He⁺ in a hard sphere with an electric field and a magnetic field

In atomic units and without spin, H = ½(p + A)² − 2/r + z, with A = 0.2(−y, x, 0), in the continuum ball r < 3, with ψ = 0 at its wall. Enclose E, the lowest level with L_z = −1. Levels are counted within that sector.

Bounds are rounded outwards (lower ones and floors down, upper ones up). Gaps come from the printed numbers.

Split off U = z + 0.02(x² + y²), which is at least −3 in the ball. The rest, including 0.2L_z, separates, and local energies bound its first levels:
level | orbital | at least | with U = −3
1 | 2p | −0.423 | −3.423
2 | 3d | 0.521 | −2.479
3 | 4f | 1.486 | −1.514
4 | 3p | 1.486 | −1.514
5 | 5g | 2.550 | −0.450
6 | 4d | 3.008 | 0.008
7 | 6h | 3.731 | 0.731
8 | 5f | 4.573 | 1.573

Try f = r(3 − r)Y(1, −1), where Y(ℓ, m) are normalized spherical harmonics with Condon–Shortley signs.
  zY(1, −1) = r[(√5/5)Y(2, −1)], and ⟨r⟩ = 15/8.
  (x² + y²)Y(1, −1) = r²[(4/5)Y(1, −1) − (2√14/35)Y(3, −1)], and ⟨r²⟩ = 15/4.
With ⟨½p²⟩ = 7/6 and ⟨1/r⟩ = 7/12, E ≤ 7/6 − 7/6 − 0.2 + 0.06 ≤ −0.140, and the variance is 1.482. Temple's bound E ≥ ⟨H⟩ − variance/(ρ − ⟨H⟩) needs a floor ρ under level 2 but above ⟨H⟩, and −2.479 is too low.

To raise it, replace U by sU − 3(1 − s), so that every level rises with s. A floor ρ for one level then stays valid at larger s. There, each negative root of (H − ρ)v = μ(H − ρ)²v in a basis gives a floor ρ + 1/μ for one of the levels below (Lehmann). With 105 polynomials, and each s chosen beforehand from their Ritz values:
s | floor used | new floors, from level 1 | seconds, given the matrices
0.25 | 1.573 for level 8 | −2.697, −1.749, −0.774, −0.749, 0.308, 0.757, 1.493 | 0.006
0.45 | 1.493 for level 7 | −2.166, −1.203, −0.214, −0.131, 0.907, 1.343 | 0.006
0.55 | 1.343 for level 6 | −1.917, −0.940, 0.056, 0.176, 1.203 | 0.005
0.85 | 1.203 for level 5 | −1.229, −0.182, 0.828, 1.080 | 0.005
0.9 | 1.080 for level 4 | −1.122, −0.060, 0.952 | 0.005
1 | 0.952 for level 3 | −0.915, 0.183 | 0.005
With ρ = 0.183 as the floor for level 2, the single function f gives about −0.1400 − 1.482/0.323, so E ≥ −4.8. Three orthogonal functions, each normalized, do better:
function | row of H | row of H² | coefficient
r(3 − r)Y(1, −1) | −0.140, 0.716, 0.866 | 1.5021, 2.8982, 0.8990 | 5
r(3 − r)(r − 15/8)Y(1, −1) | 0.716, 1.990, 0.402 | 2.8982, 12.7864, 2.5925 | −1
r²(3 − r)Y(2, −1) | 0.866, 0.402, 0.852 | 0.8990, 2.5925, 4.6636 | −1
That mixture has ⟨H⟩ ≈ −15.674/27 ≈ −0.581, ⟨H²⟩ ≈ 22.2155/27 ≈ 0.8228 and variance 0.485, so −1.22 ≤ E ≤ −0.58.

Lehmann's lower bound is Temple's for the best mixture. Here it and Ritz's upper bound use polynomials in r, x, y and z that vanish at the wall, and Δ ≈ 1.10 is the distance to level 2.
degree | functions | Lehmann from 0.183 | Ritz | gap/Δ | seconds, given the matrices
2 | 1 | −4.8 | −0.1 | 4.3 | 0.003
3 | 3 | −1.22 | −0.71 | 0.46 | 0.004
4 | 6 | −0.949 | −0.871 | 0.071 | 0.004
5 | 10 | −0.9169 | −0.9086 | 0.0075 | 0.005
6 | 15 | −0.91495 | −0.91425 | 6.4e-4 | 0.005
8 | 28 | −0.9148569 | −0.9148500 | 6.3e-6 | 0.005
10 | 45 | −0.91485260 | −0.91485248 | 1.1e-7 | 0.005
The first floor, −2.479, is below E itself.

The best function has ⟨z⟩ ≈ −1.01 (f has 0) and ⟨x² + y²⟩ ≈ 1.97 (f has 3.00), and its largest weights are 0.6044 on Y(1, −1), 0.3230 on Y(2, −1), 0.0652 on Y(3, −1), 0.0069 on Y(4, −1) and 4.5e-4 on Y(5, −1) (uncertified).

Scaling the applied fields:
factor | steps in s | level 2's floor before | after | lower | upper
0.1 | 1 | 0.401 | 0.696 | −0.24738 | −0.24737
0.3 | 1 | −0.239 | 0.622 | −0.32851 | −0.32850
0.7 | 2 | −1.519 | 0.308 | −0.61003 | −0.61002
1 | 6 | −2.479 | 0.183 | −0.91486 | −0.91485
1.3 | 6 | −3.439 | −0.058 | −1.28425 | −1.28424